The monomer–dimer gas on a two-dimensional net with coordination 4 and 6

The infinite net has sites A, B, C and D in each cell (r₁,r₂). The bonds are A–A(0,1), A–B, A–D(0,−1), B–C, B–D(1,0), B–D(1,−1), C–C(0,1), C–D, D–D(0,1) and their translates, where a bare letter means cell 0. Dimers cover bonds, no two sharing a site, with activity z = 1/4. Bound the pressure p = lim (ln Z)/N per site.

Bounds are rounded outwards (lower ones down, upper ones up). Gaps and percentages come from the printed numbers.

By Heilmann–Lieb the matching polynomial's roots are real, with squares x ≤ 4(6 − 1) = 20. So p is the mean of g(x) = ½ ln(1 + (1/4)x), whose derivatives alternate in sign. By Godsil, ⟨xᵏ⟩ counts closed walks of length 2k on the tree of self-avoiding paths.

From A or C, the paths of 1, 2, … steps number 4, 14, 54, 190, 630, and the closed walks of 2, 4, … steps 4, 4² + 3×3 + 5 = 30, 4³ + 2×4×14 + 3×3² + 5² + 54 = 282, then 2990 and 34046.
From B, the paths of 1, 2, … steps number 4, 16, 58, 198, 652, and the closed walks of 2, 4, … steps 4, 4² + 2×3 + 2×5 = 32, 4³ + 2×4×16 + 2×3² + 2×5² + 58 = 318, then 3504 and 40916.
From D, the paths of 1, 2, … steps number 6, 22, 70, 234, 806, and the closed walks of 2, 4, … steps 6, 6² + 4×3 + 2×5 = 58, 6³ + 2×6×22 + 4×3² + 2×5² + 70 = 636, then 7402 and 89240.
With one ring of 3 bonds per cell, the mean first departs from that on the tree of all non-reversing paths at k = 3: 381 − 6×1/4 = 759/2.

For k = 0, 1, …, the moments mₖ = ⟨xᵏ⟩ begin 1, 9/2, 75/2, 759/2, 8443/2, 49562, 1203981/2, 14965253/2. The means of (20 − x)xᵏ begin 31/2, 105/2, 741/2, 6737/2, 34868, 778499/2.

A Gauss, Radau or Lobatto rule replaces the spectrum by a few weighted nodes with the same moments up to order K, fixing none, one or both ends of x's range as nodes. The others are the roots of a polynomial that is orthogonal under the weight which vanishes at those ends. The rule integrates a Hermite interpolant of g, whose remainder has one sign, so rules with a node at 0 give lower bounds and the others upper bounds.
K = 1: Lobatto gives (31/40) g(0) + (9/40) g(20), so p ≥ 0.201.
   Gauss gives g(9/2), so p ≤ 0.377.
K = 2: Radau gives (23/50) g(0) + (27/50) g(25/3), so p ≥ 0.304.
   Radau gives (961/1030) g(105/31) + (69/1030) g(20) ≈ 0.2862 + 0.0600, so p ≤ 0.347.
K = 3: Lobatto gives 0.4030 g(0) + 0.5748 g(247/35) + (67/3020) g(20) ≈ 0 + 0.292 + 0.020, so p ≥ 0.312.
   Gauss, from the roots of 23x² − 281x + 402, gives 0.6806 g(1.655) + 0.31941 g(10.563) ≈ 0.1178 + 0.2064, so p ≤ 0.325.
K = 4: Radau, from the roots of 201x² − 3177x + 9524, gives 0.2903 g(0) + 0.49761 g(4.0204) + 0.21207 g(11.786) ≈ 0 + 0.17309 + 0.14557, so p ≥ 0.3186.
   Radau, from the roots of 5973x² − 65521x + 79152, gives 0.62911 g(1.3822) + 0.3637 g(9.587) + 0.007164 g(20) ≈ 0.0934 + 0.2224 + 0.0064, so p ≤ 0.3222.
K = 5: Lobatto, from the roots of 158304x² − 2330163x + 6287207, gives 0.26856 g(0) + 0.48439 g(3.5584) + 0.24490 g(11.161) + 0.0021466 g(20) ≈ 0 + 0.1541 + 0.1632 + 0.0019, so p ≥ 0.3192.
   Gauss, from the roots of 33180x³ − 637461x² + 2952967x − 1975374, gives 0.4806 g(0.8020) + 0.3626 g(5.965) + 0.1568 g(12.45) ≈ 0.0439 + 0.1655 + 0.1109, so p ≤ 0.3203.

Gaps are relative to the last row's midpoint, p ≈ 0.320, and some odd K are skipped.
K | p ≥ | p ≤ | gap/p
6 | 0.31976 | 0.32009 | 0.10%
7 | 0.31981 | 0.31992 | 0.034%
8 | 0.319866 | 0.319900 | 0.011%
10 | 0.3198770 | 0.3198807 | 0.0012%
12 | 0.31987822 | 0.31987862 | 0.00013%
13 | 0.31987828 | 0.31987842 | 4.4×10⁻⁵%
These rules and 13 exact moments took 2 s. The Mayer series begins 9/16 − 75/128 + 253/256 − 8443/4096 ≈ −1.096, with growing terms. At K = 8, knowing only x ≤ 40 gives p ≤ 0.319908, and having no ceiling p ≤ 0.319916, which multiply the gap by 1.2 and 1.5.

The covered share of the sites is ρ = ⟨zx/(1 + zx)⟩. Its derivatives in x alternate too, and the rules without the top node are Padé approximants. These are the first few.
ρ ≤ 9z/(2 + 9z) ≤ 0.5295
ρ ≥ 27z/(6 + 50z) ≥ 0.3648
ρ ≤ (207z + 804z²)/(46 + 562z + 804z²) ≤ 0.4309
ρ ≥ (1809z + 13518z²)/(402 + 6354z + 19048z²) ≥ 0.4077
ρ ≤ (298620z + 3248649z² + 3950748z³)/(66360 + 1274922z + 5905934z² + 3950748z³) ≤ 0.4160
K = 13 gives 0.4138029 ≤ ρ ≤ 0.4138047. The Bethe approximation, which ignores rings, gives p ≈ 0.32003, and that lies 0.047% of p above the upper bound.